Free energy of the hard-core lattice gas on a two-dimensional net with coordination 2, 3 and 4

The infinite net has sites A, B, C and D in each cell (x,y). The bonds are A–C, A–C(−1,0), A–C(0,−1), B–C, B–D, B–D(0,−1) and their translates, where a bare letter means cell 0. Each site holds n = 0 or 1 particles. The Boltzmann weight has a factor (1 − nᵢnⱼ) for each bond and 3^nᵢ for each site. Z sums these weights on a box of N sites with free boundaries. Bound p = lim (ln Z)/N, which is −βf per site.

Bounds are rounded outwards (lower ones down, upper ones up). Gaps and percentages come from the printed numbers.

Give the states 0, 1 independent probabilities (1/4, 3/4) on A and D; (1, 0) on B and C, which breaks no exclusion. By Gibbs–Bogoliubov, p is at least any state's entropy plus its mean log weight, here 0.2812 + (3/8) ln 3, so p ≥ 0.6931.

Order the sites by y, then x, then letter, and write the weight as a product of one factor W per site, which depends on that site and on a few earlier ones, its shield. Summing over the last site turns its W into a number R(shield), and so on backwards, so each site multiplies Z by between min R and max R. Moving a positive factor from some sites in one W to their translates in another leaves p unchanged, and can make R more even. Each site is numbered 0, and its shield 1, 2, … is the first k of its list, but always includes those before the semicolon, with which it interacts.
A: C(−1,0), C(0,−1); C(1,−1), D(0,−1), C(2,−1), D(−1,0), D(1,−1), C(3,−1), D(2,−1), D(−2,0)
B: D(0,−1); A, C(1,−1), C(2,−1), C(−1,0), D(−1,0), D(1,−1), C(3,−1), D(2,−1), D(−2,0)
C: B, A; C(1,−1), C(−1,0), C(2,−1), D(−1,0), D(1,−1), C(3,−1), D(2,−1), D(−2,0)
D: B; C, C(2,−1), D(−1,0), D(1,−1), C(−1,0), C(1,−1), C(3,−1), D(2,−1), D(−2,0)
States that break an exclusion within the shield cannot occur, and are left out.

With nothing moved, only the sites that interact with site 0 matter.
A: W = (1 − n₀n₁)(1 − n₀n₂) · 3^n₀, so R(00) = 1 + 3 = 4, R(01) = R(10) = R(11) = 1.
B: W = (1 − n₀n₁) · 3^n₀, so R(0) = 1 + 3 = 4, R(1) = 1.
C: W = (1 − n₀n₁)(1 − n₀n₂) · 3^n₀, so R(00) = 1 + 3 = 4, R(01) = R(10) = R(11) = 1.
D: W = (1 − n₀n₁) · 3^n₀, so R(0) = 1 + 3 = 4, R(1) = 1.
Hence 1 × 1 × 1 × 1 ≤ e^(4p) ≤ 4 × 4 × 4 × 4, and 0.000 ≤ p ≤ 1.387.

At k = 1, move factors from 1 of A to 0 of C; 2 of A to 0 of C; 1 of B to 0 of D; 2 of C to 0 of A; 1 of C to 0 of B and 1 of D to 0 of B.
A: W = (1 − n₀n₁)(1 − n₀n₂) · 3^n₀ · (7/4)^(n₁ + n₂) · (5/7)^n₀, so R(00) = 1 + 15/7 = 22/7, R(01) = R(10) = 7/4, R(11) = 49/16.
B: W = (1 − n₀n₁) · 3^n₀ · (7/4)^n₁ · (5/7)^n₀ · (3/8)^n₀, so R(0) = 1 + 45/56 = 101/56, R(1) = 7/4.
C: W = (1 − n₀n₁)(1 − n₀n₂) · 3^n₀ · (4/7)^(2n₀) · (7/5)^(n₁ + n₂), so R(00) = 1 + 48/49 = 97/49, R(01) = R(10) = 7/5, R(11) = 49/25.
D: W = (1 − n₀n₁) · 3^n₀ · (4/7)^n₀ · (8/3)^n₁, so R(0) = 1 + 12/7 = 19/7, R(1) = 8/3.
Hence 7/4 × 7/4 × 7/5 × 8/3 ≤ e^(4p) ≤ 22/7 × 101/56 × 97/49 × 19/7, and 0.609 ≤ p ≤ 0.855.

At k = 2, move factors from 1 of A to 0 of C; 2 of A to 0 of C; 2 of B to 0 of A; 1 of B to 0 of D; 2 of C to 0 of A; 1 of C to 0 of B; 1 of D to 0 of B and 1,2 of C to 0,2 of B.
A: W = (1 − n₀n₁)(1 − n₀n₂) · 3^n₀ · (13/8)^(n₁ + n₂) · (7/6)^n₀ · (6/13)^n₀, so R(00) = 1 + 21/13 = 34/13, R(01) = R(10) = 13/8, R(11) = 169/64.
B: W = (1 − n₀n₁) · 3^n₀ · (6/7)^n₂ · (9/5)^n₁ · (6/13)^(n₀ − n₀n₂) · (3/8)^n₀, so R(00) = 1 + 27/52 = 79/52, R(01) = 6/7 + 27/28 = 51/28, R(10) = 9/5, R(11) = 54/35.
C: W = (1 − n₀n₁)(1 − n₀n₂) · 3^n₀ · (8/13)^(2n₀) · (13/6)^(n₁ − n₁n₂ + n₂), so R(00) = 1 + 192/169 = 361/169, R(01) = R(10) = R(11) = 13/6.
D: With the exclusion already obeyed on 1–2, W = (1 − n₀n₁) · 3^n₀ · (5/9)^n₀ · (8/3)^n₁, and R = 1 + 5/3 = 8/3 always.
Hence 13/8 × 79/52 × 361/169 × 8/3 ≤ e^(4p) ≤ 169/64 × 51/28 × 13/6 × 8/3, and 0.660 ≤ p ≤ 0.832.

At k = 3, move factors from 1 of A to 0 of C; 2 of A to 0 of C; 1 of B to 0 of D; 2 of C to 0 of A; 1 of C to 0 of B; 3 of C to 0 of C; 1 of D to 0 of B and 1,2 of A to 0,3 of C.
A: W = (1 − n₀n₁)(1 − n₀n₂) · 3^n₀ · (16/5)^(n₁ − n₁n₂ + n₂) · (8/11)^n₀, so R(000) = R(001) = 1 + 24/11 = 35/11, and otherwise R = 16/5.
B: W = (1 − n₀n₁) · 3^n₀ · (11/6)^n₁ · (8/11)^n₀ · (3/8)^n₀, so R(100) = R(101) = R(110) = R(111) = 11/6, and otherwise R = 20/11.
C: W = (1 − n₀n₁)(1 − n₀n₂) · 3^n₀ · (5/16)^(2n₀ − n₀n₃) · (11/8)^(n₁ + n₂) · (20/19)^(n₀ − n₃), so R(000) = 1 + 0.308 = 1.308, R(001) = 0.950 + 0.938 = 1.888, R(010) = R(100) = 1.375, R(011) = R(101) = 1.306, R(110) = 1.891, R(111) = 1.796.
D: With the exclusion already obeyed on 1–2, W = (1 − n₀n₁) · 3^n₀ · (6/11)^n₀ · (8/3)^n₁, so R(100) = R(101) = 8/3, and otherwise R = 29/11.
Hence, rounding outwards, 35/11 × 20/11 × 1.306 × 29/11 ≤ e^(4p) ≤ 16/5 × 11/6 × 1.891 × 8/3, and 0.747 ≤ p ≤ 0.847.

Next, arbitrary moved factors are optimized for each side separately, the lower one by a local search. The upper bound is then the Markov entropy decomposition, which replaces the entropy per site by that of a site given its shield. Gaps are relative to Δ ≈ 0.776, the midpoint of the best bounds.
k | shield states | p ≥ | p ≤ | gap/Δ | time
1 | 12 | 0.763 | 0.835 | 9.3% | 0.2 s
2 | 15 | 0.769 | 0.824 | 7.1% | 0.2 s
3 | 30 | 0.769 | 0.794 | 3.2% | 0.2 s
4 | 56 | 0.773 | 0.786 | 1.7% | 0.3 s
6 | 208 | 0.7741 | 0.7791 | 0.64% | 0.4 s
8 | 832 | 0.7749 | 0.7766 | 0.22% | 2 s
10 | 3,328 | 0.77519 | 0.77606 | 0.11% | 47 s

The Bethe approximation, 0.77439, lies 0.10% of Δ below the best lower bound. At k = 6, the upper bound is 1.387 with nothing moved, 0.8342 with one-site factors, 0.7828 with pairs, 0.7792 with triples and 0.7791 with four-site factors, as with all factors.

The local distribution that attains the k = 10 upper bound has, uncertified, ⟨nᵢ⟩ = 0.352, against 0.375 in the product state. With the weight 3^(nᵢ) changed to w^(nᵢ), the bounds on p are these.
w | product state ≥ | k = 6 ≥ | k = 6 ≤
3/2 | 0.458 | 0.5522 | 0.5559
2 | 0.549 | 0.6388 | 0.6434
5/2 | 0.626 | 0.7114 | 0.7164
3 | 0.693 | 0.7741 | 0.7791
4 | 0.804 | 0.8793 | 0.8837
5 | 0.895 | 0.9657 | 0.9693
8 | 1.098 | 1.1577 | 1.1608